The C7–C8 π bond order in 8-hydroxyquinoline from energy bounds alone

8-Hydroxyquinoline, C₉H₇NO, has the SMILES Oc1cccc2cccnc12, whose order numbers its heavy atoms. It is held planar, with these (y, z) in Å: O1 (−2.40, −1.62), C2 (−1.07, −1.39), C3 (−0.15, −2.41), C4 (1.24, −2.12), C5 (1.70, −0.82), C6 (0.78, 0.26), C7 (1.14, 1.63), C8 (0.15, 2.59), C9 (−1.20, 2.19), N10 (−1.58, 0.93), C11 (−0.62, −0.03), H on O1 (−2.81, −0.73). The other hydrogens lie on the outer bisectors, with C–H = 1.09 Å. Ĥ is the Coulomb Hamiltonian of 6 of its 12 valence π electrons (70 electrons in all are frozen) in 8 orbitals: π₄² π₅² π₆² of Hartree–Fock (RHF) in 6-31G, and the 5 virtual π combinations closest to the STO-3G space. Its rounded integrals define a finite-basis problem, not the continuum one. Energies are in mEh, with totals counted from E(RHF) = −474.019 Eh. The Fock levels are π₄ −409 (29% on C7), π₅ −340, π₆ −295 (26% on C5), π₇ 141 (25% on C7), π₈ 188, π₉ 266 (21% each on C2 and C5), π₁₀ 354 (20% on C8) and π₁₁ 480 (19% on C6). Percentages are uncertified weights of orbitals on atoms and, below, of vectors in excitations i → a of the RHF determinant (only the largest are listed).

ψ is the lowest of 1176 ¹A′ states (in Cs), and A is the C7–C8 π bond order, ½(u†v + v†u) summed over spin, for their atomic p_x orbitals u and v. Operators are projected on these states. Atomic orbitals are the valence STO-3G functions, projected on all valence π orbitals, inactive ones included, and Löwdin-orthogonalized. Enclose ⟨A⟩ in ψ from the concavity of the lowest energy of Ĥ + λA, using a sharp floor under the second level and these trial states, found anew at each λ in fixed orbitals: configuration interaction truncated by excitation rank. Bounds are rounded outwards. Widths are taken from the printed bounds; other table entries, intermediate steps and diagnostics use unrounded values.

As exceptions, the worked example's bounds on ⟨A⟩, its δ, each λ* and ratios quoted in the text come from the printed numbers. The Ritz bound U is rounded up, and Temple's L down.

Shell by shell, RHF gives 0.1804 (frozen electrons) + 2×0.2483 (π₄) − 2×0.0126 (π₅) + 2×0.0519 (π₆) ≈ 0.756. A's spectrum lies between A₋ = −0.8 and A₊ = 0.98. With ψ as a trial state, the lowest ¹A′ level of Ĥ + λ(A − 0.76) obeys E₀(λ) ≤ E₀(0) + λ(⟨A⟩ − 0.76). So ⟨A⟩ is enclosed by a Ritz bound U ≥ E₀(0) and Temple's L = E − σ²/(β − E) ≤ E₀(±λ), where E and σ are a trial state's mean energy and spread. β is the second level (at λ = 0, 43% π₅ → π₇) rounded down, and is proved by an untimed Cholesky factorization after lifting the lowest state. λ is in mEh.

CISDT (466 functions) has U = −52.5. At λ = 200, L = −73.91 − 61.993²/(131 + 73.91) ≈ −92.7, so ⟨A⟩ ≥ 0.76 + (−92.7 + 52.5)/200 ≈ 0.55. At λ = −200, L = −55.90 − 50.196²/(202 + 55.90) ≈ −65.7, so ⟨A⟩ ≤ 0.76 + (−52.5 + 65.7)/200 ≈ 0.83.
λ | E | σ | β | L | ⟨A⟩
−1000 | −157.1 | 56.1 | 100 | −169.3 | ≤ 0.88
−500 | −83.8 | 49.7 | 176 | −93.3 | ≤ 0.85
−200 | −55.9 | 50.2 | 202 | −65.7 | ≤ 0.83
−100 | −52.0 | 51.5 | 202 | −62.5 | ≤ 0.86
−50 | −51.6 | 52.5 | 198 | −62.7 | ≤ 0.97
0 | −52.5 | 53.6 | 191 | −64.4 | –
50 | −54.9 | 55.1 | 181 | −67.8 | ≥ 0.45
100 | −59.0 | 56.9 | 168 | −73.3 | ≥ 0.55
200 | −73.9 | 62.0 | 131 | −92.7 | ≥ 0.55
500 | −194.8 | 101 | −151 | −428.9 | ≥ 0.00
1000 | −823.4 | 154 | −701 | −1016.8 | ≥ −0.21

Summed over excited states, the uncertified curvature −E₀″(0) is χ = 2×0.163²/246 (43% π₅ → π₇) + 2×0.148²/321 (22% π₆ → π₈) + 2×0.0970²/372 (20% π₅ → π₇) + 2×0.0807²/515 (30% π₅ → π₁₁) + … ≈ 0.000614. If the uncertainty δ = U − L(0) = 11.9 and χ stayed constant, ±λ would give a width of 2δ/λ + χλ, which is least, 0.24, at λ* = √(23.8/0.000614) ≈ 200. Of the actual 0.28, rounding aside, about 48% comes from curvature, 45% from the errors of L and the rest from the error of U.

For each trial space, trying round λ in a range set by λ*, the excitation gap and A's spread, and with the width in units of 0.0304, the distance from RHF's 0.7556 to the uncertified true 0.7252:
trial | dimension | ms each | δ | λ* | best λ tried | lower | upper | width
RHF | 1 | <0.1 | 230 | 870 | 200, −500 | A₋ | A₊ | 59
CISD | 136 | 0.9 | 18 | 240 | ±200 | 0.49 | 0.87 | 12
CISDT | 466 | 9 | 12 | 200 | ±200 | 0.55 | 0.83 | 9.2
CISDTQ | 901 | 65 | 0.37 | 35 | ±50 | 0.700 | 0.747 | 1.5
CISDTQ5 | 1126 | 130 | 0.14 | 21 | ±20 | 0.711 | 0.738 | 0.89

From CISDT to CISDTQ5, δ shrinks 86-fold and the width 10-fold. The RHF value, 0.7556, is first excluded by CISDTQ, and CISDTQ5 proves that correlation in this space lowers ⟨A⟩ by 0.017 to 0.045. Of the uncertified shift, −0.0304, changes of occupation (chiefly π₄ −0.040, π₅ −0.047, π₆ −0.057, π₇ +0.055 and π₈ +0.042) supply −0.0230. The other −0.0074 is off-diagonal, A_pq times the density matrix, with its largest terms from π₄–π₆ (2×0.114×(−0.00774) ≈ −0.0018), π₇–π₈ (2×0.0985×(−0.00820) ≈ −0.0016) and π₇–π₁₀ (2×0.157×(−0.00455) ≈ −0.0014).